Free energy of the three-state Potts antiferromagnet on the square lattice

The infinite square lattice has a site at each integer (x,y). Bonds join sites that differ by (1,0) or (0,1). Each site has one of the colours a, b, c, and δᵢⱼ is 1 for equal colours and 0 otherwise. The Boltzmann weight has a factor (2/5)^δᵢⱼ for each bond. Bound κ = lim Z^(1/N), where Z sums these weights on a rectangle of N sites with free boundaries. The free energy per site is −kT ln κ.

Bounds are rounded outwards (lower ones down, upper ones up), and the gaps between them come from the printed numbers.

Let λₙ and μₙ be the growth factors of Z per row on an open strip and on a cylinder, with rows of n sites. Building Z column by column instead uses a matrix S that is symmetric, because the weights are mirror symmetric. Rayleigh's principle for S, with half of a strip as trial vector, gives κ^(n−m) ≥ λₙ/λₘ for odd m < n, and tr Sⁿ gives κⁿ ≤ μₙ for even n (Calkin–Wilf).

Each growth factor is the top eigenvalue of a transfer matrix T. Rows equivalent under spatial symmetry or any permutation of the states form one class. Entry (i, j) sums the weights of all rows of class j that can follow one of class i.

Strip of 1, on a alone: λ₁ = 12/5.
Strip of 2, on aa, ab: 125T = [108 450; 90 495], so λ₂ = (603 + 9√3849)/250 ≈ 4.6455.
Cylinder of 2, joined both ways round, on aa, ab: 625T = [216 2250; 180 2475], so μ₂ = (2691 + 9√83001)/1250 ≈ 4.2271.
Strip of 3, on aaa, aab, aba, abc: 3125T = [1032 7800 9750 7500; 780 7980 8625 9750; 780 6900 11325 9750; 600 7800 9750 10200] maps (45, 47, 50, 49) to (1268040, 1319160, 1403400, 1380900), so 1319160/47 ≤ 3125λ₃ ≤ 1380900/49. Numerically, λ₃ ≈ 8.9954.
Cylinder of 3, on aaa, aab, abc: 15625T = [2064 58500 37500; 1560 57150 48750; 1200 58500 51000] maps (30, 33, 34) to (3267420, 3590250, 3700500), so 3590250/33 ≤ 15625μ₃ ≤ 3267420/30. Numerically, μ₃ ≈ 6.9643.

Each eigenvalue lies between a Rayleigh quotient and the largest ratio (Tv)ᵢ/vᵢ of a positive vector (Collatz–Wielandt), and what follows uses those enclosures unrounded, or the exact values. The table takes the best m, and gives the least gap so far in ln κ over the estimated entropy, Δ ≈ 0.939 per site.
n | m | κ ≥ | κ ≤ | gap/Δ | time
2 | 1 | 1.9356 | 2.0560 | 6.4% | <0.01 s
3 | 1 | 1.9359 | – | 6.4% | <0.01 s
4 | 3 | 1.9364 | 1.9429 | 0.36% | <0.01 s
5 | 3 | 1.9364 | – | 0.36% | <0.01 s
6 | 5 | 1.93643 | 1.93700 | 0.031% | 0.01 s
7 | 5 | 1.93643 | – | 0.031% | 0.01 s
8 | 7 | 1.936439 | 1.936500 | 0.0034% | 0.1 s
9 | 7 | 1.936439 | – | 0.0034% | 0.1 s
10 | 9 | 1.9364397 | 1.9364468 | 0.00039% | 1 s
11 | 9 | 1.9364397 | – | 0.00039% | 0.9 s
12 | 11 | 1.93643971 | 1.93644062 | 5.0×10⁻⁵% | 15 s

Parity matters here: μ₃^(1/3) = 1.910 is below κ.

Altogether 0.66085108 ≤ ln κ ≤ 0.66085156. With all weights raised to the powers 1 ∓ 0.002, μ₁₂ gives κ ≤ 1.93752082 and κ ≤ 1.93536319. As ln κ is convex in that power, chords to κ ≥ 1.93643971 bound its slope, the mean log weight per site: −0.2791 ≤ ⟨ln w⟩ ≤ −0.2780. So the entropy has 0.9388 ≤ ln κ − ⟨ln w⟩ ≤ 0.9400.